Two-electron density-matrix bounds for 1,4-dioxin (C₄H₄O₂) with C–H at 1.6 Å, (12e, 12o)

The model geometry is planar D2h, with these bond lengths in Å: C1–C2, C3–C4 1.32; C1–O2, C2–O1, C3–O1, C4–O2 1.39; C1–H1, C2–H2, C3–H3, C4–H4 1.08. Angles: C3–O1–C2 112°, H2–C2–O1 112°. From there C1–H1, C2–H2, C3–H3 and C4–H4 are set to 1.6 Å, the pieces moving rigidly. H is the Coulomb Hamiltonian of 12 electrons in the 12 natural orbitals of a ¹Ag CASSCF/6-31G solution, with 16 inner orbitals (5 ag, 1 b₂g, 2 b₃g, 4 b₁u, 3 b₂u, 1 b₃u) kept full. This finite model is defined by its integrals in double precision, and its lower bounds say nothing about the continuum.

Orbitals (D2h labels; main atomic weights):
1 (ag): σ(C–H); H 1s 42%, C 2p 40%
2 (b₂u): σ(C–H); C 2p 49%, H 1s 42%
3 (b₁u): σ(C–H); H 1s 44%, C 2p 34%
4 (b₁g): π(C–C); C 2p 100%
5 (b₃g): σ(C–H); H 1s 54%, C 2p 33%
6 (b₃u): mixed π; C 2p 92%
7 (au): π*(C–C); C 2p 100%
8 (ag): σ*(C–H); H 1s 58%, C 2p 25%
9 (b₂u): σ*(C–H); H 1s 57%, C 2p 33%
10 (b₁u): σ*(C–H); H 1s 55%, C 2p 24%
11 (b₂g): π*(C–C, C–O); C 2p 89%, O 2p 10%
12 (b₃g): σ*(C–H); H 1s 46%, C 2p 34%

The determinant Φ with occupations |222222000000⟩ lies at −302.9264 hartree. E is H's lowest singlet eigenvalue, in millihartree (mEh) from there, and −E will be called the correlation energy. How closely does each positivity condition bound E, and what does it forbid?

Energy bounds are rounded outwards (lower ones down, upper ones up). The gaps and percentages that follow come from the printed numbers, and are rounded down where marked ≥.

⟨H⟩ is linear in the one- and two-electron density matrices (the moments), so its minimum under conditions that every state obeys is a lower bound, here certified in interval arithmetic. The minimizing moments are called the optimum. With annihilators a, occupations n = a†a and their total N, ⟨B†B⟩ ≥ 0 for any linear combination B of monomials aa (D), a†a† (Q) or a†a (G). For aaa (T1) or a†aa (T2), the three-electron terms cancel in ⟨B†B + BB†⟩ ≥ 0. The moments are spin-invariant, and obey the sum rules ⟨X(N − 12)⟩ = ⟨XS_z⟩ = 0 for X = 1 or a†a. So the 12 electrons form 21 singlet and 45 triplet pairs, as do the 12 holes. The 780 distinct moments fill blocks of these sizes.
operators | Ag | B₁g | B₂g | B₃g | Au | B₁u | B₂u | B₃u
D, Q, spin 0 | 16 | 8 | 8 | 10 | 8 | 10 | 10 | 8
D, Q, spin 1 | 4 | 8 | 8 | 10 | 8 | 10 | 10 | 8
G, spin 0 | 20 | 16 | 16 | 20 | 16 | 20 | 20 | 16
G, spin 1 | 20 | 16 | 16 | 20 | 16 | 20 | 20 | 16
T1, spin 1/2 | 74 | 69 | 69 | 74 | 69 | 74 | 74 | 69
T1, spin 3/2 | 26 | 29 | 29 | 26 | 29 | 26 | 26 | 29
T2, spin 1/2 | 224 | 208 | 208 | 224 | 208 | 224 | 224 | 208
T2, spin 3/2 | 100 | 98 | 98 | 100 | 98 | 100 | 100 | 98

H couples Φ by V = 150 mEh to a function with occupations |222121100010⟩ that lies Δ = 1053 above it, so those two alone reach about Δ/2 − √(V² + Δ²/4) = −21. Full CI (28,704 ¹Ag functions) gives a state Ψ with the leading weights |222222000000⟩ 0.756, |222121100010⟩ 0.032, |222022200000⟩ 0.011, |222220200000⟩ 0.0098, |221212011000⟩ 0.0095, |212212010100⟩ 0.0089 and occupations 1.917, 1.917, 1.911, 1.904, 1.904, 1.901, 0.108, 0.094, 0.091, 0.088, 0.087, 0.078. Ψ proves E ≤ −227.685 and is numerically exact, so a lower bound's gap to that is its own slack. Among cheaper upper bounds, CISD (107 functions) gives −191, CISDT (767 functions) gives −191 and CISDTQ (3,650 functions) gives −224.1.

In the ladder, Pauli caps each spin orbital at one electron. An eigenvalue is the least value of a condition's mean square over B with coefficients of norm 1, and the last column has those below −10⁻⁵ of the next two conditions, at each optimum.
conditions | E ≥ | gap | gap over −E | seconds | eigenvalues
D | −7617 | 7389.315 | 3245% | 0.5 | Q −2.5, G −15
D+Pauli | −6560 | 6332.315 | 2781% | 0.5 | Q −1.0, G −8.8
DQ | −4648 | 4420.315 | 1941% | 0.5 | G −5.0, T1 −0.50
DG | −251.5 | 23.815 | 10% | 0.8 | Q −0.070, T1 −0.065
DQG | −246.58 | 18.895 | 8.3% | 1.1 | T1 −0.020, T2 −0.042
DQG+T1 | −233.22 | 5.535 | 2.4% | 4.1 | T2 −0.018
DQG+T2 | −228.554 | 0.869 | 0.38% | 17 | –
DQG+T1+T2 | −228.554 | 0.869 | 0.38% | 22 | –

D alone lets orbital 1 [σ(C–H)] hold 3.30 electrons, and Pauli closes 14% of the D gap.

The D+Pauli optimum violates Q, for example on orbital 2 [σ(C–H)]. For B = a†₂↑a†₂↓, B†B = (1−n₂↑)(1−n₂↓) = 1 − n₂↑ − n₂↓ + n₂↑n₂↓ has the mean 0.010 in Ψ, but −0.867 in that optimum. In all, Q closes 30% of the D+Pauli gap. Imposing this inequality alone gains next to nothing.

The DQ optimum violates G, for example on orbitals 5 [σ(C–H)] and 6 [mixed π]. For B = a†₅↑a₆↑, B†B = (1−n₅↑)n₆↑ = n₆↑ − n₅↑n₆↑ has the mean 0.046 in Ψ, but −0.989 in that optimum. In all, G closes 99.6% of the DQ gap. Imposing this inequality alone gains next to nothing. All of G on these 2 orbitals gains next to nothing.

The DG optimum violates Q, for example on orbitals 6 [mixed π] and 7 [π*(C–C)]. Take B₁ = a†₇↑a†₇↓ and B₂ = a†₆↑a†₆↓.
rounded mean of | Ψ | DG
B₁†B₁ = (1−n₇↑)(1−n₇↓) = 1 − n₇↑ − n₇↓ + n₇↑n₇↓ | 0.919 | 0.908
B₂†B₂ = (1−n₆↑)(1−n₆↓) = 1 − n₆↑ − n₆↓ + n₆↑n₆↓ | 0.023 | 0.002
B₁†B₂ = a₇↓a₇↑a†₆↑a†₆↓ = a†₆↑a†₆↓a₇↓a₇↑ | −0.107 | −0.104
In the last column the cross term's size exceeds the Cauchy–Schwarz limit √(0.908×0.002) = 0.043. For B = B₁ + 6B₂, ⟨B†B⟩ = 0.908 + 36×0.002 − 12×0.104 = −0.268, against 0.463 in Ψ. In all, Q closes 21% of the DG gap. Imposing this 2×2 block alone gains next to nothing. All of Q on these 2 orbitals gains next to nothing.

The DQG optimum violates T1, for example on orbitals 4 [π(C–C)], 5 [σ(C–H)], 6 [mixed π], 7 [π*(C–C)] and 11 [π*(C–C, C–O)]. Take B₁ = a₇↑a₅↓a₄↑ and B₂ = a₁₁↑a₆↑a₅↓ (braces are anticommutators).
rounded mean of | Ψ | DQG
{B₁†, B₁} = n₄↑n₅↓n₇↑ + (1−n₄↑)(1−n₅↓)(1−n₇↑) = 1 − n₄↑ − n₅↓ − n₇↑ + n₄↑n₅↓ + n₄↑n₇↑ + n₅↓n₇↑ | 0.027 | 0.039
{B₂†, B₂} = n₅↓n₆↑n₁₁↑ + (1−n₅↓)(1−n₆↑)(1−n₁₁↑) | 0.021 | 0.007
{B₁†, B₂} = −[n₅↓ + (1−n₅↓)]a†₄↑a†₇↑a₁₁↑a₆↑ = −a†₄↑a†₇↑a₁₁↑a₆↑ | 0.019 | 0.022
In the last column the cross term's size exceeds the Cauchy–Schwarz limit √(0.039×0.007) = 0.017. For B = B₁ − 2B₂, ⟨B†B + BB†⟩ = 0.039 + 4×0.007 − 4×0.022 = −0.021, against 0.035 in Ψ. In all, T1 closes 71% of the DQG gap. Imposing this 2×2 block alone gains next to nothing. All of T1 on these 5 orbitals gives E ≥ −246.45, or 1.0% of the gain from T1.

The DQG optimum violates T2, for example on orbitals 8, 9, 10 [σ*(C–H)]. Take B₁ = a†₈↓a₁₀↑a₉↑ and B₂ = a†₁₀↓a₉↑a₈↑.
rounded mean of | Ψ | DQG
{B₁†, B₁} = (1−n₈↓)n₉↑n₁₀↑ + n₈↓(1−n₉↑)(1−n₁₀↑) = n₈↓ − n₈↓n₉↑ − n₈↓n₁₀↑ + n₉↑n₁₀↑ | 0.024 | 0.039
{B₂†, B₂} = n₈↑n₉↑(1−n₁₀↓) + (1−n₈↑)(1−n₉↑)n₁₀↓ | 0.022 | −0.002
{B₁†, B₂} = [n₉↑ + (1−n₉↑)]a†₁₀↑a†₁₀↓a₈↓a₈↑ = a†₁₀↑a†₁₀↓a₈↓a₈↑ | 0.010 | 0.016
The last column's −0.002 for B₂ is already impossible, and the cross term makes it worse. For B = B₁ − 2B₂, ⟨B†B + BB†⟩ = 0.039 − 4×0.002 − 4×0.016 = −0.033, against 0.072 in Ψ. In all, T2 closes 95% of the DQG gap. Imposing this 2×2 block alone gains next to nothing. All of T2 on these 3 orbitals gains next to nothing.

T2 closes 84% of the DQG+T1 gap. Its eigenvalue −0.018 at that optimum belongs to B = 0.26 n₁₁↓a₄↑ + 0.25 n₁₁↑a₄↑ + 0.25 n₇↑a₄↑ + 0.25 a†₁₁↑a₇↑a₆↑ + 0.25 a†₇↑a₁₁↑a₆↑ + …

The optima's moments, here and above, are uncertified. In this selection, n with no arrow counts both spins, and S is an orbital's spin.
rounded mean of | Ψ | DQG+T1+T2 | DQG+T1 | DQG | DQ
n₁ | 1.917 | 1.916 | 1.916 | 1.913 | 1.000
n₂ | 1.917 | 1.916 | 1.915 | 1.913 | 1.000
n₃ | 1.911 | 1.910 | 1.908 | 1.903 | 1.000
n₄ | 1.904 | 1.903 | 1.902 | 1.898 | 1.000
n₅ | 1.904 | 1.902 | 1.895 | 1.894 | 1.000
n₆ | 1.901 | 1.899 | 1.890 | 1.878 | 1.000
n₇ | 0.108 | 0.110 | 0.115 | 0.126 | 1.000
n₈ | 0.094 | 0.096 | 0.105 | 0.107 | 1.000
n₉ | 0.091 | 0.092 | 0.096 | 0.099 | 1.000
n₁₀ | 0.088 | 0.089 | 0.094 | 0.092 | 1.000
n₁₁ | 0.087 | 0.088 | 0.087 | 0.095 | 1.000
n₁₂ | 0.078 | 0.079 | 0.078 | 0.082 | 1.000
a†₇↑a†₇↓a₄↓a₄↑ | −0.112 | −0.113 | −0.114 | −0.123 | 0.000
a†₇↑a†₇↓a₆↓a₆↑ | −0.107 | −0.107 | −0.103 | −0.104 | 0.000
a†₁₁↑a†₁₁↓a₆↓a₆↑ | −0.096 | −0.097 | −0.098 | −0.112 | 0.000
S₇·S₁₁ | −0.029 | −0.029 | −0.029 | −0.033 | 0.000
S₄·S₆ | −0.029 | −0.029 | −0.028 | −0.036 | 0.000

So −228.554 ≤ E ≤ −227.685. CISD provably holds at least 191/246.58 ≥ 77.4% of the correlation energy by DQG, and 191/228.554 ≥ 83.5% by DQG+T1+T2.